What an optimal T2′ certificate looks like

Example 1: MnF₂ (sextet), in 6-31G

MnF₂, bent to 120°. Its nuclei are fixed at these points, in Å:
Mn 0 0 0.377
F2 0 1.559 −0.523
F3 0 −1.559 −0.523
We keep 21 electrons in 34 localized ROHF/6-31G orbitals of the sextet, and freeze 22 core electrons. Filled in Hartree–Fock: 1 = s(F2), 2 = p(F2), 3 = px(F2), 4 = p′(F2), 5 = s(F3), 6 = p(F3), 7 = px(F3), 8 = p′(F3). Half filled: 9 = dxz(Mn), 10 = d(Mn), 11 = dxy(Mn), 12 = d′(Mn), 13 = dyz(Mn). Empty: 14 = s(Mn). Outer (empty, and beyond the valence shells): 15–26 = s, px, py, pz, px′, py′, pz′, dxy, dyz, dz², dxz, dx²−y² on Mn; 27–30 = s, px, py, pz on F2; 31–34 = s, px, py, pz on F3.

H is the Hamiltonian in these orbitals, defined by its integrals rounded to doubles, and E₀ is its lowest sextet energy, in this finite basis and not the continuum. Energies are in millihartree, measured from the Hartree–Fock energy, rounded to −1348.64158 hartree. Hartree–Fock means the solution that our iterations reach, which need not be the lowest. Bounds are proved, rounding errors included, and other numbers are only computed. The bounds are rounded outwards, and the windows between them come from the printed numbers. A solve can stop short of its optimum, usually by under 0.1 millihartree, so two solves of the same program can differ slightly.

A lower bound L comes from a semidefinite program that writes H − L as a sum of squares, plus terms that vanish at this electron number and spin. The P, Q and G conditions supply the squares O†O in which O is a sum of terms a_p a_q (P), of terms a†_p a†_q (Q), or of terms a†_p a_q and a constant (G). The T2′ condition supplies (C + u)†(C + u) + (C + v)(C + v)†, whose three-body parts cancel. Here C is a sum of cubic terms a†_p a_q a_r, and u and v are sums of single annihilators. We take the state with S_z = S, and use the terms of T2′ that change S_z by ½. The dual program minimizes the energy over one- and two-electron density matrices that give the vanishing terms a zero mean and no allowed square a negative one. No real state need have these relaxed density matrices. A square's mean is a quadratic form in its coefficients, so each condition says that this form's matrix has no negative eigenvalue. To write it, we normal-order the terms with respect to Hartree–Fock, and count distinct products of spin-orbital operators as orthonormal.

An upper bound comes from a trial state, for which we try two or more choices of orbitals and starting point, suggested by a rough solve with T2′, and keep the most promising. Apart from the bound, we compute the state's second-order perturbation correction, from a random sample of its terms if there are too many to sum. After the rough solve, each solve starts near the trial state's density matrices or from an earlier solution, so a relaxed value that hardly affects the lower bound can stay too close to the trial state's.

A selected-CI trial state of about 1 million determinants in localized orbitals gives E₀ ≤ −311.3, and second-order perturbation theory would lower its energy by 8.1. P, Q and G give E₀ ≥ −374.7, so the window between the bounds is 63.4 wide. Adding T2′ gives E₀ ≥ −321.8, a window of 10.5.

Where the energy is. The pair energy of two occupied orbitals is the mean of the terms of H that move an electron from each into the empty orbitals.
pair (a selection) | in the trial state | relaxed, with P, Q and G | relaxed, with T2′ too
1,2: s(F2), p(F2) | −11.3 | −14.7 | −12.0
1,4: s(F2), p′(F2) | −11.5 | −15.1 | −12.1
2,2: p(F2), p(F2) | −10.5 | −12.7 | −10.9
2,3: p(F2), px(F2) | −17.4 | −18.7 | −18.2
2,4: p(F2), p′(F2) | −17.6 | −19.0 | −18.5
3,3: px(F2), px(F2) | −10.2 | −12.1 | −10.5
3,4: px(F2), p′(F2) | −17.2 | −18.2 | −18.0
4,4: p′(F2), p′(F2) | −10.3 | −12.4 | −10.7

Where the slack is. The certificate isn't unique, since a conserved quantity such as N̂ times an annihilator can be moved between C and u and v. We move all of those out of C, which makes its coefficients traceless. A block's weight is the sum of its squared coefficients, its rank counts its orthogonal squares that weigh over 1 millihartree, and its slack is the mean of its squares in the trial state. The slacks add up to the window, apart from rounding. With T2′, the ranks can depend on how many squares our solver starts with, and need not be what the optimum requires. With P, Q and G alone:
block | rank | weight | slack
same-spin P | 443 | 39000 | 7.28
opposite-spin P | 489 | 35000 | 7.11
same-spin Q | 37 | 620 | 0.52
opposite-spin Q | 44 | 3700 | 3.26
spin-conserving G | 424 | 57000 | 39.73
spin-flip G | 333 | 12000 | 5.30
With T2′:
block | rank | weight | slack
same-spin P | 186 | 7700 | 0.02
opposite-spin P | 167 | 9500 | 0.08
same-spin Q | 0 | under 1 | 0.00
opposite-spin Q | 12 | 1200 | 0.13
spin-conserving G | 96 | 5100 | 1.34
spin-flip G | 125 | 4700 | 0.04
T2′ | 80 | 61000 | 8.75

Dressed annihilators. The Hartree–Fock state is annihilated by a_s if s is empty and by a†_s if s is filled. So call a_s the leading term of s, in u if s is empty and in v if it is filled. Let Z be the Gram matrix of the T2′ squares' coefficients, and let W be its block on the leading terms. Column s of Z W⁻¹ defines a square τ_s with the coefficient 1 on the leading term of s and 0 on the other leading terms. Here W is nearly singular, so in forming the τ_s we don't count the leading terms of 14↑ and 14↓. With no repulsion, W could be f − μ on the empty orbitals and μ − f on the filled ones, for the Fock matrix f and a Fermi level μ. The table compares them, for the valence orbitals and one outer orbital of each type. It then gives, in thousandths, the trial state's mean of the leading term's square alone (n_s or 1 − n_s, for one spin), its mean of τ_s, and the mean of τ_s at the relaxed density matrices of P, Q and G, where a negative value is a violation. We start the solver with each W_ss near |f_ss − μ|. We stop it once the bound has settled, so a W_ss that hardly affects the bound can still be well off its optimal value.
orbital (a selection) | f_ss | W_ss | leading term alone | τ_s | τ_s, relaxed
1↑ s(F2) | −1447 | 952 | 4.7 | 0.21 | −2.0
1↓ s(F2) | −1436 | 950 | 4.7 | 0.22 | −2.0
2↑ p(F2) | −577 | 187 | 12.9 | 1.08 | −3.2
2↓ p(F2) | −548 | 169 | 13.7 | 1.53 | −9.6
3↑ px(F2) | −546 | 139 | 9.7 | 0.67 | −0.4
3↓ px(F2) | −531 | 129 | 11.4 | 1.18 | −2.7
4↑ p′(F2) | −544 | 143 | 10.8 | 1.08 | −1.6
4↓ p′(F2) | −530 | 133 | 11.5 | 1.28 | −1.8
5↑ s(F3) | −1447 | 952 | 4.7 | 0.21 | −2.0
5↓ s(F3) | −1436 | 950 | 4.7 | 0.22 | −2.0
6↑ p(F3) | −577 | 187 | 12.9 | 1.08 | −3.2
6↓ p(F3) | −548 | 169 | 13.7 | 1.53 | −9.6
7↑ px(F3) | −546 | 139 | 9.7 | 0.67 | −0.4
7↓ px(F3) | −531 | 129 | 11.4 | 1.18 | −2.7
8↑ p′(F3) | −544 | 143 | 10.8 | 1.09 | −1.6
8↓ p′(F3) | −530 | 133 | 11.5 | 1.29 | −1.8
9↑ dxz(Mn) | −650 | 172 | 4.2 | 0.24 | −2.1
9↓ dxz(Mn) | 344 | 51 | 1.0 | 0.83 | 0.4
10↑ d(Mn) | −647 | 171 | 4.4 | 0.26 | −2.2
10↓ d(Mn) | 341 | 51 | 1.0 | 0.95 | 0.1
11↑ dxy(Mn) | −635 | 154 | 4.4 | 0.36 | −1.6
11↓ dxy(Mn) | 364 | 95 | 3.8 | 0.83 | −4.3
12↑ d′(Mn) | −596 | 157 | 11.6 | 1.16 | −2.2
12↓ d′(Mn) | 347 | 98 | 4.5 | 1.20 | −10.7
13↑ dyz(Mn) | −596 | 123 | 5.3 | 0.72 | −0.2
13↓ dyz(Mn) | 379 | 135 | 6.4 | 0.99 | −8.2
14↑ s(Mn) | 89 | 57 | 21.2 | – | –
14↓ s(Mn) | 141 | 109 | 5.7 | – | –
15↑ outer s(Mn) | 244 | 226 | 2.0 | 0.31 | −1.3
16↑ outer px(Mn) | 204 | 170 | 4.4 | 0.57 | −4.8
22↑ outer dxy(Mn) | 1614 | 1414 | 3.8 | 0.10 | −1.5
27↑ outer s(F2) | 2102 | 1839 | 4.0 | 0.12 | −1.4
28↑ outer px(F2) | 1633 | 1370 | 7.7 | 0.19 | −1.5

Off the diagonal, for spin up:
orbitals (a selection) | f_st | W_st
6,13 (occupied) | −72 | 52
7,11 (occupied) | 52 | −38
8,12 (occupied) | 46 | −37
2,12 (occupied) | −42 | 28
17,23 (empty) | −351 | −310
17,20 (empty) | −302 | −254
17,27 (empty) | −292 | −275
18,21 (empty) | −208 | −169

Double excitations. If the state has the amplitude t on the excitation i↑ j↓ → a↑ b↓, then to first order τ_a needs the term −t a†_b↓ a_j↓ a_i↑ and τ_i the term t a†_j↓ a_b↓ a_a↑, in order to vanish on it. First-order perturbation theory with the diagonal of f gives t = −(ai|bj)/Δ, where Δ = f_aa + f_bb − f_ii − f_jj. The trial state's counterpart is ⟨a†_a↑ a†_b↓ a_j↓ a_i↑⟩.
i,j → a,b (a selection) | (ai|bj) | Δ | first-order t | trial state | coefficient in τ_a | in τ_i
1,3 → 27,28: s(F2), px(F2) → outer s(F2), outer px(F2) | 129 | 5718 | −0.023 | −0.023 | 0.020 | −0.026
2,2 → 14,29: p(F2), p(F2) → s(Mn), outer py(F2) | −36 | 2995 | 0.012 | 0.014 | – | 0.019
2,2 → 29,29: p(F2), p(F2) → outer py(F2), outer py(F2) | 139 | 4678 | −0.030 | −0.032 | 0.036 | −0.038
2,4 → 29,30: p(F2), p′(F2) → outer py(F2), outer pz(F2) | 107 | 4566 | −0.023 | −0.022 | 0.025 | −0.032
3,3 → 28,28: px(F2), px(F2) → outer px(F2), outer px(F2) | 180 | 4348 | −0.041 | −0.046 | 0.047 | −0.051
3,4 → 28,30: px(F2), p′(F2) → outer px(F2), outer pz(F2) | 127 | 4396 | −0.029 | −0.029 | 0.030 | −0.035
4,2 → 29,29: p′(F2), p(F2) → outer py(F2), outer py(F2) | 59 | 4645 | −0.013 | −0.014 | 0.015 | −0.023
4,2 → 30,29: p′(F2), p(F2) → outer pz(F2), outer py(F2) | 107 | 4554 | −0.023 | −0.022 | 0.024 | −0.024
4,4 → 29,30: p′(F2), p′(F2) → outer py(F2), outer pz(F2) | 61 | 4533 | −0.013 | −0.016 | 0.015 | −0.022
4,4 → 30,29: p′(F2), p′(F2) → outer pz(F2), outer py(F2) | 61 | 4536 | −0.013 | −0.015 | 0.016 | −0.018
4,4 → 30,30: p′(F2), p′(F2) → outer pz(F2), outer pz(F2) | 151 | 4442 | −0.034 | −0.038 | 0.040 | −0.038
5,5 → 31,31: s(F3), s(F3) → outer s(F3), outer s(F3) | 112 | 7093 | −0.016 | −0.017 | 0.012 | −0.019
5,6 → 31,33: s(F3), p(F3) → outer s(F3), outer py(F3) | 110 | 5878 | −0.019 | −0.020 | 0.017 | −0.021
5,8 → 31,34: s(F3), p′(F3) → outer s(F3), outer pz(F3) | 116 | 5766 | −0.020 | −0.021 | 0.018 | −0.023
6,5 → 33,31: p(F3), s(F3) → outer py(F3), outer s(F3) | 110 | 5893 | −0.019 | −0.019 | 0.021 | −0.027
6,6 → 14,14: p(F3), p(F3) → s(Mn), s(Mn) | 23 | 1355 | −0.017 | −0.017 | – | −0.024
6,7 → 33,32: p(F3), px(F3) → outer py(F3), outer px(F3) | 121 | 4518 | −0.027 | −0.026 | 0.029 | −0.037
7,5 → 32,31: px(F3), s(F3) → outer px(F3), outer s(F3) | 129 | 5723 | −0.023 | −0.024 | 0.024 | −0.028
7,6 → 32,33: px(F3), p(F3) → outer px(F3), outer py(F3) | 121 | 4508 | −0.027 | −0.026 | 0.028 | −0.032
8,5 → 34,31: p′(F3), s(F3) → outer pz(F3), outer s(F3) | 116 | 5769 | −0.020 | −0.021 | 0.022 | −0.023
8,7 → 34,32: p′(F3), px(F3) → outer pz(F3), outer px(F3) | 127 | 4394 | −0.029 | −0.028 | 0.031 | −0.032
12,2 → 14,12: d′(Mn), p(F2) → s(Mn), d′(Mn) | −7 | 1580 | 0.004 | 0.017 | – | 0.005

Other terms. These are the largest coefficients of a†_p↓ a_q↓ a_r↑ in some of the τ_s for spin up. Before each we give the integral (sr|pq), to which its product with a†_s contributes.

τ_8, led by p′(F3):
p,q,r | (sr|pq) | coefficient
5,8,5: s(F3), p′(F3), s(F3) | 165 | −0.22
8,8,8: p′(F3), p′(F3), p′(F3) | 840 | −0.18
31,31,8: outer s(F3), outer s(F3), p′(F3) | 683 | −0.16
5,5,8: s(F3), s(F3), p′(F3) | 825 | −0.15
32,32,8: outer px(F3), outer px(F3), p′(F3) | 682 | −0.15
34,8,34: outer pz(F3), p′(F3), outer pz(F3) | 151 | −0.14
31,8,31: outer s(F3), p′(F3), outer s(F3) | 50 | −0.14
33,33,8: outer py(F3), outer py(F3), p′(F3) | 691 | −0.13

τ_11, led by dxy(Mn):
p,q,r | (sr|pq) | coefficient
22,22,11: outer dxy(Mn), outer dxy(Mn), dxy(Mn) | 691 | −0.17
11,11,11: dxy(Mn), dxy(Mn), dxy(Mn) | 874 | −0.13
11,22,11: dxy(Mn), outer dxy(Mn), dxy(Mn) | −221 | 0.12
22,11,22: outer dxy(Mn), dxy(Mn), outer dxy(Mn) | 148 | −0.10
11,9,9: dxy(Mn), dxz(Mn), dxz(Mn) | 34 | −0.10
9,25,11: dxz(Mn), outer dxz(Mn), dxy(Mn) | −201 | 0.10
29,11,29: outer py(F2), dxy(Mn), outer py(F2) | 1 | 0.10
33,11,33: outer py(F3), dxy(Mn), outer py(F3) | 1 | 0.10

How the squares rebuild H. The term a†_s↑ a†_p↓ a_q↓ a_r↑ has the coefficient (sr|pq) in H. The T2′ squares supply it through products of a cubic term with a single operator from u or v, which can carry any of the four indices, and through products of two cubic terms. Up to rounding, the parts in each row add up to the integral.
integral (a selection) | value | single s | single r | single p | single q | two cubic terms | P | Q and G
(1,4|27,30) | 108 | 27 | 6 | 12 | 53 | 10 | 0 | 1
(4,30|4,30) | 151 | 5 | 53 | 4 | 55 | 4 | 1 | 29
(5,7|5,7) | 165 | 43 | 7 | 39 | 8 | 4 | 0 | 64
(5,7|5,32) | −49 | −12 | −2 | −12 | −22 | 0 | 0 | −1
(5,8|5,8) | 165 | 38 | 7 | 35 | 8 | 4 | 0 | 74
(5,8|31,33) | −50 | −11 | 0 | −7 | −26 | −6 | 0 | 1
(7,32|7,32) | 180 | 7 | 63 | 5 | 65 | 6 | 1 | 33
(9,25|9,25) | 150 | 5 | 60 | 2 | 59 | 12 | 5 | 8
(11,22|11,22) | 148 | 5 | 59 | 2 | 56 | 14 | 5 | 8
(31,32|31,32) | 103 | −2 | 44 | −3 | 48 | 4 | 13 | 0
(31,34|31,34) | 100 | −5 | 45 | −7 | 50 | 4 | 13 | 0

Example 2: MgN at 2.55 Å (quartet), in 6-31G*

The definitions and methods carry over from above, with every symbol now referring to this example.

MgN, with its nuclei 2.55 Å apart along z. We keep 7 electrons in 26 localized ROHF/6-31G* orbitals of the quartet, and freeze 12 core electrons. Filled in Hartree–Fock: 1 = s(Mg), 2 = s(N). Half filled: 3 = px(N), 4 = py(N), 5 = pz(N). Empty: 6 = px(Mg), 7 = py(Mg), 8 = pz(Mg). Outer (empty, and beyond the valence shells): 9–17 = s, px, py, pz, dxy, dyz, dz², dxz, dx²−y² on Mg; 18–26 = s, px, py, pz, dxy, dyz, dz², dxz, dx²−y² on N.

H is the Hamiltonian in these orbitals, defined by its integrals rounded to doubles, and E₀ is its lowest quartet energy, in this finite basis and not the continuum. Energies are in millihartree, measured from the Hartree–Fock energy, rounded to −253.96191 hartree.

A selected-CI trial state of about 400,000 determinants in natural orbitals gives E₀ ≤ −138.9, and second-order perturbation theory would lower its energy by less than 0.01. P, Q and G give E₀ ≥ −159.6, so the window between the bounds is 20.7 wide. Adding T2′ gives E₀ ≥ −139.6, a window of 0.7.

Where the energy is.
pair (a selection) | in the trial state | relaxed, with P, Q and G | relaxed, with T2′ too
1,1: s(Mg), s(Mg) | −21.9 | −20.5 | −21.9
1,5: s(Mg), pz(N) | −2.3 | −2.6 | −2.3
2,2: s(N), s(N) | −8.1 | −12.7 | −8.2
2,4: s(N), py(N) | −6.0 | −6.9 | −6.1
2,5: s(N), pz(N) | −6.5 | −7.4 | −6.5
3,4: px(N), py(N) | −6.4 | −8.0 | −6.5
4,5: py(N), pz(N) | −6.9 | −8.4 | −7.0

Where the slack is. With P, Q and G alone:
block | rank | weight | slack
same-spin P | 471 | 55000 | 3.55
opposite-spin P | 495 | 60000 | 3.77
same-spin Q | 0 | under 1 | 0.00
opposite-spin Q | 2 | 290 | 0.69
spin-conserving G | 118 | 30000 | 9.64
spin-flip G | 121 | 10000 | 2.99
With T2′:
block | rank | weight | slack
same-spin P | 231 | 10000 | 0.01
opposite-spin P | 252 | 18000 | 0.02
same-spin Q | 0 | under 1 | 0.00
opposite-spin Q | 0 | under 1 | 0.00
spin-conserving G | 17 | 1200 | 0.08
spin-flip G | 39 | 750 | 0.00
T2′ | 77 | 37000 | 0.53

Dressed annihilators. Here W is nearly singular, so in forming the τ_s we don't count the leading terms of 6↑, 7↑, 1↓, 3↓ and 4↓.
orbital (a selection) | f_ss | W_ss | leading term alone | τ_s | τ_s, relaxed
1↑ s(Mg) | −295 | 86 | 60.4 | 0.50 | −0.9
1↓ s(Mg) | −254 | 19 | 152.5 | – | –
2↑ s(N) | −1170 | 768 | 7.3 | 0.07 | −4.2
2↓ s(N) | −768 | 344 | 27.8 | 0.14 | −12.2
3↑ px(N) | −590 | 199 | 16.3 | 0.15 | −5.3
3↓ px(N) | 179 | 26 | 7.1 | – | –
4↑ py(N) | −590 | 199 | 16.3 | 0.15 | −5.3
4↓ py(N) | 179 | 25 | 7.1 | – | –
5↑ pz(N) | −547 | 171 | 39.2 | 0.31 | −3.0
5↓ pz(N) | 151 | 45 | 92.4 | 1.57 | −2.0
6↑ px(Mg) | 75 | 3 | 21.1 | – | –
6↓ px(Mg) | 85 | 76 | 17.1 | 0.06 | 0.0
7↑ py(Mg) | 75 | 3 | 21.1 | – | –
7↓ py(Mg) | 85 | 76 | 17.1 | 0.06 | 0.0
8↑ pz(Mg) | 127 | 61 | 46.2 | 0.28 | −3.3
8↓ pz(Mg) | 161 | 147 | 21.7 | 0.16 | 1.6
9↑ outer s(Mg) | 204 | 145 | 2.5 | 0.03 | −0.1
10↑ outer px(Mg) | 263 | 165 | 0.9 | 0.01 | 0.0
13↑ outer dxy(Mg) | 436 | 299 | 0.2 | 0.00 | 0.0
18↑ outer s(N) | 1149 | 959 | 4.1 | 0.01 | −0.4
19↑ outer px(N) | 864 | 711 | 5.9 | 0.02 | −0.5
22↑ outer dxy(N) | 1882 | 1688 | 3.9 | 0.01 | −0.6

Off the diagonal, for spin up:
orbitals (a selection) | f_st | W_st
1,5 (occupied) | 126 | −71
1,2 (occupied) | −80 | 62
15,24 (empty) | −161 | −133
18,21 (empty) | −150 | −125
12,24 (empty) | 127 | 112
21,24 (empty) | −121 | −102

Double excitations.
i,j → a,b (a selection) | (ai|bj) | Δ | first-order t | trial state | coefficient in τ_a | in τ_i
1,1 → 7,7: s(Mg), s(Mg) → py(Mg), py(Mg) | 54 | 709 | −0.076 | −0.109 | – | −0.106
1,1 → 8,5: s(Mg), s(Mg) → pz(Mg), pz(N) | −17 | 827 | 0.021 | 0.070 | −0.001 | 0.120
1,1 → 8,8: s(Mg), s(Mg) → pz(Mg), pz(Mg) | 47 | 837 | −0.056 | −0.086 | 0.100 | −0.111
1,1 → 9,9: s(Mg), s(Mg) → outer s(Mg), outer s(Mg) | 29 | 961 | −0.030 | −0.027 | 0.073 | −0.037
2,1 → 8,5: s(N), s(Mg) → pz(Mg), pz(N) | 14 | 1702 | −0.008 | −0.021 | 0.004 | −0.019
2,2 → 18,18: s(N), s(N) → outer s(N), outer s(N) | 81 | 4340 | −0.019 | −0.022 | 0.021 | −0.016
3,1 → 6,5: px(N), s(Mg) → px(Mg), pz(N) | 8 | 1070 | −0.007 | −0.044 | – | −0.025
3,1 → 19,5: px(N), s(Mg) → outer px(N), pz(N) | 31 | 1859 | −0.017 | −0.030 | 0.021 | −0.017
3,2 → 22,4: px(N), s(N) → outer dxy(N), py(N) | 100 | 3419 | −0.029 | −0.036 | 0.038 | −0.033
4,2 → 20,18: py(N), s(N) → outer py(N), outer s(N) | 92 | 3475 | −0.026 | −0.028 | 0.031 | −0.026
4,2 → 23,5: py(N), s(N) → outer dyz(N), pz(N) | 97 | 3402 | −0.029 | −0.030 | 0.038 | −0.044
4,2 → 24,4: py(N), s(N) → outer dz²(N), py(N) | −57 | 3467 | 0.016 | 0.020 | −0.022 | 0.020
5,1 → 7,7: pz(N), s(Mg) → py(Mg), py(Mg) | 14 | 961 | −0.015 | −0.035 | – | −0.036
5,1 → 8,5: pz(N), s(Mg) → pz(Mg), pz(N) | −22 | 1079 | 0.020 | 0.119 | −0.051 | 0.087
5,1 → 12,5: pz(N), s(Mg) → outer pz(Mg), pz(N) | 9 | 1244 | −0.007 | −0.029 | 0.023 | −0.018
5,1 → 21,5: pz(N), s(Mg) → outer pz(N), pz(N) | 32 | 1935 | −0.017 | −0.027 | 0.017 | −0.013
5,2 → 21,18: pz(N), s(N) → outer pz(N), outer s(N) | 86 | 3551 | −0.024 | −0.025 | 0.027 | −0.025
5,2 → 23,4: pz(N), s(N) → outer dyz(N), py(N) | 97 | 3387 | −0.029 | −0.034 | 0.037 | −0.036
5,2 → 24,5: pz(N), s(N) → outer dz²(N), pz(N) | 109 | 3396 | −0.032 | −0.034 | 0.043 | −0.050

Other terms.

τ_1, led by s(Mg):
p,q,r | (sr|pq) | coefficient
6,1,6: px(Mg), s(Mg), px(Mg) | 54 | −0.60
7,1,7: py(Mg), s(Mg), py(Mg) | 54 | −0.59
17,1,17: outer dx²−y²(Mg), s(Mg), outer dx²−y²(Mg) | 30 | −0.49
13,1,13: outer dxy(Mg), s(Mg), outer dxy(Mg) | 30 | −0.48
9,1,9: outer s(Mg), s(Mg), outer s(Mg) | 29 | −0.37
16,1,16: outer dxz(Mg), s(Mg), outer dxz(Mg) | 30 | −0.34
14,1,14: outer dyz(Mg), s(Mg), outer dyz(Mg) | 30 | −0.34
17,7,7: outer dx²−y²(Mg), py(Mg), py(Mg) | −42 | 0.32

τ_2, led by s(N):
p,q,r | (sr|pq) | coefficient
2,4,4: s(N), py(N), py(N) | 136 | −0.12
2,3,3: s(N), px(N), px(N) | 136 | −0.12
2,5,5: s(N), pz(N), pz(N) | 129 | −0.11
18,4,20: outer s(N), py(N), outer py(N) | 34 | −0.09
18,3,19: outer s(N), px(N), outer px(N) | 34 | −0.09
18,21,5: outer s(N), outer pz(N), pz(N) | 83 | −0.08
18,20,4: outer s(N), outer py(N), py(N) | 91 | −0.08
18,19,3: outer s(N), outer px(N), px(N) | 91 | −0.08

τ_8, led by pz(Mg):
p,q,r | (sr|pq) | coefficient
24,5,24: outer dz²(N), pz(N), outer dz²(N) | 17 | 0.21
8,1,8: pz(Mg), s(Mg), pz(Mg) | 5 | −0.20
15,15,8: outer dz²(Mg), outer dz²(Mg), pz(Mg) | 275 | 0.20
26,26,8: outer dx²−y²(N), outer dx²−y²(N), pz(Mg) | 229 | −0.20
22,22,8: outer dxy(N), outer dxy(N), pz(Mg) | 229 | −0.20
8,8,8: pz(Mg), pz(Mg), pz(Mg) | 252 | 0.18
24,24,8: outer dz²(N), outer dz²(N), pz(Mg) | 238 | −0.18
5,1,8: pz(N), s(Mg), pz(Mg) | −3 | 0.18

τ_21, led by outer pz(N):
p,q,r | (sr|pq) | coefficient
21,5,5: outer pz(N), pz(N), pz(N) | 115 | 0.05
5,5,5: pz(N), pz(N), pz(N) | −158 | −0.05
4,23,2: py(N), outer dyz(N), s(N) | −19 | 0.04
3,25,2: px(N), outer dxz(N), s(N) | −19 | 0.04
24,23,4: outer dz²(N), outer dyz(N), py(N) | −2 | 0.04
24,25,3: outer dz²(N), outer dxz(N), px(N) | −2 | 0.04
4,4,5: py(N), py(N), pz(N) | −148 | −0.04
3,3,5: px(N), px(N), pz(N) | −148 | −0.04

How the squares rebuild H.
integral (a selection) | value | single s | single r | single p | single q | two cubic terms | P | Q and G
(2,3|2,3) | 136 | 82 | 3 | 26 | 6 | 8 | 1 | 10
(2,3|26,3) | 100 | 15 | 44 | 12 | 2 | 16 | 0 | 10
(2,4|18,20) | 91 | 57 | 6 | 4 | 6 | 10 | 3 | 4
(2,5|2,5) | 129 | 85 | 2 | 24 | 5 | 10 | 1 | 2
(2,5|4,23) | 97 | 52 | 7 | 1 | 23 | 12 | 1 | 2
(2,5|24,5) | 109 | 13 | 31 | 39 | 3 | 17 | 0 | 6
(2,18|4,20) | 92 | 21 | 29 | 1 | 24 | 7 | 3 | 6
(2,18|5,21) | 86 | 18 | 27 | 0 | 27 | 6 | 3 | 7
(4,20|4,20) | 127 | 9 | 40 | 1 | 52 | 9 | 9 | 7
(5,24|5,24) | 118 | 5 | 50 | 0 | 47 | 4 | 9 | 3